Beyond T2 with three-electron density matrices: FNSi with N–F at 2.2 Å, (8e, 8o)

The model geometry is linear, with these bond lengths in Å: N–F 1.31; Si–N 1.56. From there N–F is set to 2.2 Å, the pieces moving rigidly. H is the Coulomb Hamiltonian of 8 electrons in the 8 natural orbitals of a ¹A₁ CASSCF/def2-SVP solution, with 11 inner orbitals (7 a₁, 2 b₁, 2 b₂) kept full. This finite model is defined by its integrals in double precision, and its lower bounds say nothing about the continuum.

Orbitals (C2v labels; main atomic weights):
1 (a₁): σ(Si–N); N 2s 69%, Si 3p 28%
2 (b₁), 3 (b₂): π(Si–N); N 2p 72%, Si 3p 27%
4 (a₁): σ(N–F); F 2p 55%, N 2p 37%
5 (a₁): σ*(N–F); F 2p 44%, N 2p 42%
6 (b₁), 7 (b₂): π*(Si–N); Si 3p 61%, N 2p 27%, non-valence 12%
8 (a₁): σ*(Si–N); Si 3p 49%, N 2s 15%, non-valence 13%

The determinant Φ with occupations |22220000⟩ lies at −442.2475 hartree. E is H's lowest singlet eigenvalue, in millihartree (mEh) from there, and −E will be called the correlation energy. How much of the gap that the two-electron conditions leave do the four three-electron conditions close, and which of them matter?

Energy bounds are rounded outwards (lower ones down, upper ones up). The gaps and percentages that follow come from the printed numbers, except the last sentence's shares, which are rounded to add up to 100%.

⟨H⟩ is linear in the one- and two-electron density matrices (the moments), so its minimum under conditions that every state obeys is a lower bound, here certified in interval arithmetic. The minimizing moments are called the optimum. With annihilators a, occupations n = a†a and their total N, ⟨B†B⟩ ≥ 0 for any linear combination B of monomials aa (D), a†a† (Q) or a†a (G). For aaa (T1) or a†aa (T2), the three-electron terms cancel in ⟨B†B + BB†⟩ ≥ 0. The moments are spin-invariant, and obey the sum rules ⟨X(N − 8)⟩ = ⟨XS_z⟩ = 0 for X = 1 or a†a.

Full CI (492 ¹A₁ functions) gives a state Ψ with the leading weights |22220000⟩ 0.700, |22202000⟩ 0.221, |21120110⟩ 0.013, |20220200⟩ 0.010, |22020020⟩ 0.010, |21211100⟩ 0.0049. Ψ proves E ≤ −270.7145 and is numerically exact, so a lower bound's gap to that is its own slack. With two-electron moments alone:
conditions | E ≥ | gap | gap over −E | seconds
DQG | −295.5 | 24.7855 | 9.2% | 0.4
DQG+T1 | −280.95 | 10.2355 | 3.8% | 0.8
DQG+T1+T2 | −272.169 | 1.4545 | 0.54% | 4.1

T1 and T2 each ask only that a sum of two squares be positive. With three-electron moments as further unknowns, each square can be held positive alone: ⟨B†B⟩ ≥ 0 for B of type aaa (D3) and a†a†a† (Q3), which add up to T1, and a†aa (E3) and a†a†a (F3), which add up to T2. The sum rules, now also with X = a†a†aa, tie the 56 electron triples to the 28 pairs. The unknowns grow from 352 to 4,488, and the new conditions are matrices of these sizes, by spatial symmetry.
operators | a₁ | a₂ | b₁ | b₂
D3, Q3, spin 1/2 | 52 | 32 | 42 | 42
D3, Q3, spin 3/2 | 12 | 16 | 14 | 14
E3, F3, spin 1/2 | 160 | 96 | 128 | 128
E3, F3, spin 3/2 | 64 | 48 | 56 | 56

Each line below adds some of them to DQG+T1+T2. An eigenvalue is the least value of a condition's mean square over B with coefficients of norm 1, and the last column has those below −10⁻⁵ of the conditions left out, at the optimum found. That optimum is uncertified. Its three-electron moments do not enter ⟨H⟩ and need not be unique, so one violated inequality can sometimes be mended at no cost, even where the whole condition cannot.
added | E ≥ | gap over −E | share of the DQG+T1+T2 gap closed | seconds | eigenvalues
D3 and Q3 | −272.167 | 0.54% | 0.1% | 87 | E3 −0.0096, F3 −0.0085
E3 | −271.287 | 0.21% | 61% | 76 | D3 −0.00005, Q3 −0.00092, F3 −0.0026
F3 | −271.236 | 0.19% | 64% | 69 | D3 −0.00085, Q3 −0.00005, E3 −0.0016
E3 and F3 | −270.8800 | 0.061% | 89% | 93 | D3 −0.00003, Q3 −0.00004
all four | −270.8771 | 0.060% | 89% | 97 | –

With D3 and Q3, the optimum violates E3, for example on orbitals 1 [σ(Si–N)], 2 [π(Si–N)], 4 [σ(N–F)], 5 [σ*(N–F)] and 6 [π*(Si–N)]. Take B₁ = n₁↑a₂↑, B₂ = a†₅↑a₄↑a₂↑, B₃ = a†₄↓a₅↓a₂↑ and B₄ = a†₂↓a₆↓a₆↑.
rounded mean of | Ψ | optimum
B₁†B₁ = n₁↑n₂↑ | 0.9586 | 0.9565
B₂†B₂ = n₂↑n₄↑(1−n₅↑) | 0.7275 | 0.7250
B₃†B₃ = n₂↑(1−n₄↓)n₅↓ | 0.2316 | 0.2314
B₄†B₄ = (1−n₂↓)n₆↑n₆↓ | 0.0155 | 0.0158
B₁†B₂ = n₁↑n₂↑a†₅↑a₄↑ | −0.0001 | −0.0009
B₁†B₃ = n₁↑n₂↑a†₄↓a₅↓ | 0.0007 | 0.0011
B₁†B₄ = n₁↑a†₂↑a†₂↓a₆↓a₆↑ | −0.1179 | −0.1201
B₂†B₃ = n₂↑a†₄↑a†₄↓a₅↓a₅↑ | −0.4077 | −0.4061
B₂†B₄ = a†₂↑a†₄↑a₅↑a†₂↓a₆↓a₆↑ = a†₂↑a†₂↓a†₄↑a₆↓a₆↑a₅↑ | 0.0010 | −0.0018
B₃†B₄ = a†₂↑a†₅↓a₄↓a†₂↓a₆↓a₆↑ = a†₂↑a†₂↓a†₅↓a₆↓a₆↑a₄↓ | −0.0007 | −0.0029
For B = B₁ + 3B₂ + 5B₃ + 8B₄, the last column gives ⟨B†B⟩ = 0.9565 + 9×0.7250 + 25×0.2314 + 64×0.0158 − 6×0.0009 + 10×0.0011 − 16×0.1201 − 30×0.4061 − 48×0.0018 − 80×0.0029 = −0.1397, against 0.1691 in Ψ. T2 lets this pass, because the optimum's ⟨BB†⟩ is about 63, which makes up for it. Imposing this 4×4 block alone gains next to nothing.

With E3, the optimum violates F3, for example on orbitals 2, 3 [π(Si–N)] and 7 [π*(Si–N)]. Take B₁ = a†₂↑a†₇↑a₇↓ and B₂ = a†₂↑a†₃↑a₃↓.
rounded mean of | Ψ | optimum
B₁†B₁ = (1−n₂↑)(1−n₇↑)n₇↓ = n₇↓ − n₂↑n₇↓ − n₇↑n₇↓ + n₂↑n₇↑n₇↓ | 0.006271 | 0.006320
B₂†B₂ = (1−n₂↑)(1−n₃↑)n₃↓ | 0.002691 | 0.002434
B₁†B₂ = (1−n₂↑)a†₃↑a†₇↓a₇↑a₃↓ | −0.003925 | −0.003971
In the last column the cross term's size exceeds the Cauchy–Schwarz limit √(0.006320×0.002434) = 0.003922. For B = 2B₁ + 3B₂, ⟨B†B⟩ = 4×0.006320 + 9×0.002434 − 12×0.003971 = −0.000466, against 0.002203 in Ψ. T2 lets this pass, because the optimum's ⟨BB†⟩ is about 0.062, which makes up for it. Imposing this 2×2 block alone gains next to nothing.

The optima can be compared with Ψ. In this selection, n with no arrow counts both spins, and S is an orbital's spin.
rounded mean of | Ψ | all four | DQG+T1+T2 | DQG
n₁ | 1.979 | 1.979 | 1.978 | 1.969
n₂, n₃ | 1.936 | 1.935 | 1.933 | 1.871
n₄ | 1.511 | 1.511 | 1.511 | 1.536
n₅ | 0.492 | 0.492 | 0.493 | 0.576
n₆, n₇ | 0.064 | 0.064 | 0.067 | 0.075
n₈ | 0.018 | 0.018 | 0.019 | 0.027
a†₅↑a†₅↓a₄↓a₄↑ | −0.419 | −0.419 | −0.418 | −0.375
a†₆↑a†₆↓a₂↓a₂↑ | −0.119 | −0.119 | −0.121 | −0.122
a†₈↑a†₈↓a₁↓a₁↑ | −0.035 | −0.035 | −0.036 | −0.048
S₂·S₆ | −0.015 | −0.015 | −0.014 | −0.013
S₂·S₃ | −0.007 | −0.007 | −0.007 | −0.012

So −270.8771 ≤ E ≤ −270.7145. The three-electron conditions divide the gap by about 1.4545/0.1626 = 8.9, for 24 times the run time. What is left is the sum of the certificate's squares in Ψ. In the one found, before rounding, F3 holds 54%, E3 holds 42%, Q3 holds 3% and the others 1%.